A one-dimensional cluster A₂BC with contact forces

The real line holds two bosons A of mass 5, one particle B of mass 9 and a fixed centre C. H = Σpᵢ²/2mᵢ + Σgᵢⱼδ(xᵢ − xⱼ) over six pairs (ħ = 1), where g(AA) = −1, g(AB) = −4, g(AC) = 0 and g(BC) = −1. Is A₂BC stable, and where is the bottom E of its spectrum?

Decimal bounds, including those on the margin of stability, are rounded outwards (lower ones down, upper ones up). Percentages come from the printed bounds.

A pair of reduced mass μ has the cusp exp(−κ|x|), with κ = −μg: κ(AA) = 1 × 5/2 = 5/2, κ(AB) = 4 × 45/14 = 90/7, κ(AC) = 0 × 5 = 0 and κ(BC) = 1 × 9 = 9. So A₂ is bound at −½ × 5/2 × 1 = −5/4, AB is bound at −½ × 90/7 × 4 = −180/7 and BC is bound at −½ × 9 × 1 = −9/2.

Share each particle's kinetic energy equally among its attractive pairs (two for A, three for B), which then have reduced masses μ(AA) = 5, μ(AB) = 270/37 and μ(BC) = 27. That gives E ≥ −Σμg²/2 = −4912/37 ≥ −132.7568.

Barta: E is at least the least Hψ/ψ of any positive ψ. The product ψ of the six cusps cancels every δ, and decays in each gap at the rate a = Σκ of the pairs spanning it. With vᵢ = −∂ᵢ ln ψ/mᵢ, the six orderings up to reflection have
ordering | a | v | Hψ/ψ = −Σ½mv² | probability, rounded to sum to 1
AABC | 215/14, 180/7, 9 | −43/14, −29/14, 13/7, 0 | −9245/392 − 4205/392 − 1521/98 = −9767/196 | 0.2721
AACB | 215/14, 180/7, 243/7 | −43/14, −29/14, 0, 27/7 | −9245/392 − 4205/392 − 6561/98 = −19847/196 | 0.0706
ABAC | 215/14, 341/14, 9 | −43/14, −1, 43/14, 0 | −9245/392 − 9/2 − 9245/392 = −10127/196 | 0.2873
ABCA | 215/14, 341/14, 215/14 | −43/14, −1, 0, 43/14 | −9245/392 − 9/2 − 9245/392 = −10127/196 | 0.1684
ACAB | 215/14, 341/14, 243/7 | −43/14, 0, −29/14, 27/7 | −9245/392 − 4205/392 − 6561/98 = −19847/196 | 0.0745
BAAC | 243/7, 341/14, 9 | −27/7, 29/14, 43/14, 0 | −6561/98 − 4205/392 − 9245/392 = −19847/196 | 0.1271
The least value, in AACB, ACAB and BAAC, proves E ≥ −19847/196 ≥ −101.2603. The probabilities go as 1/Πa, and averaging with their unrounded values gives E ≤ −143039/2212 ≤ −64.6650.

The v need not be a gradient. Squaring ∂ᵢ + mᵢvᵢ proves E ≥ −max Σ½mv² whenever the separation speeds of two neighbours, before and after their exchange, add up to at least −2g: 2 for AA, 8 for AB, 0 for AC and 2 for BC. The centre C keeps v = 0. The optimum rounds to this, with v reversed and negated in mirror images.
ordering | v | Σ½mv²
AABC | −3.99, −2.99, 1.19, 0 | 68.52295
AACB | −2.59, −1.59, 0, 3.19 | 68.88295
ABAC | −4.18, −0.88, 2.94, 0 | 68.7748
ABCA | −4.13, −1, 0, 2.94 | 68.75125
ACAB | −2.36, 0, −1.59, 3.28 | 68.65705
BAAC | −3.34, 1.36, 2.36, 0 | 68.7482
In ABAC, for instance, AB has 3.3 + 4.7 = 8 with BAAC, BA has 3.82 + 4.18 = 8 with AABC and AC has −2.94 + 2.94 = 0 with ABCA. Hence E ≥ −68.88295.

For an upper bound, let the rate in a gap depend freely on the two groups that it separates: a = 17.5 for A–ABC, 31.6 for B–A₂C, 13.6 for C–A₂B, 28.8 for A₂–BC and 26 for AB–AC.
ordering | probability, rounded to sum to 1 | v | Σ½mv² | contacts Σga
AABC | 0.2228 | −3.5, −2.26, 76/45, 0 | 56.23 | −17.5 − 115.2 − 13.6 = −146.3
AACB | 0.0959 | −3.5, −2.26, 0, 158/45 | 98.87 | −17.5 − 31.6 = −49.1
ABAC | 0.2467 | −3.5, −17/18, 2.48, 0 | 50.01 | −70 − 104 = −174
ABCA | 0.1918 | −3.5, −17/18, 0, 3.5 | 65.26 | −70 − 26 = −96
ACAB | 0.1062 | −3.5, 0, −1.12, 158/45 | 89.24 | −126.4
BAAC | 0.1366 | −158/45, 1.12, 2.48, 0 | 73.99 | −126.4 − 26 = −152.4
The unrounded entries give E ≤ −66.4423, and sums of 3, 8 and 24 such functions, with identical particles told apart and then symmetrized, give −66.8355, −67.1654 and −67.3091 (1.4 s).

Against E ≤ −67.3091, relative gaps are 97% for shared kinetic energy, 50% for Barta and 2.1% for the unrounded v, whose bound is −68.7227 (20 ms). Uncertified, the optimum's multipliers (and the trial state) give probability 0.206 (0.218) to ABAC, 0.198 (0.209) to ABCA and 0.170 (0.201) to AABC, the trial state's three likeliest orderings, while ⟨δ⟩ is 8.58 (8.98) for AA, 14.34 (14.19) for AB, 7.55 (8.17) for AC and 14.13 (12.21) for BC.

The same bound on the fragments gives thresholds of at least −60.7798 for C + A₂B, at least −32.0650 for A + ABC, −180/7 for AB + AC, −23/4 for A₂ + BC and at least −1.2501 for B + A₂C. So A₂BC is stable, by at least 6.5293, or about 9.7% of |E|.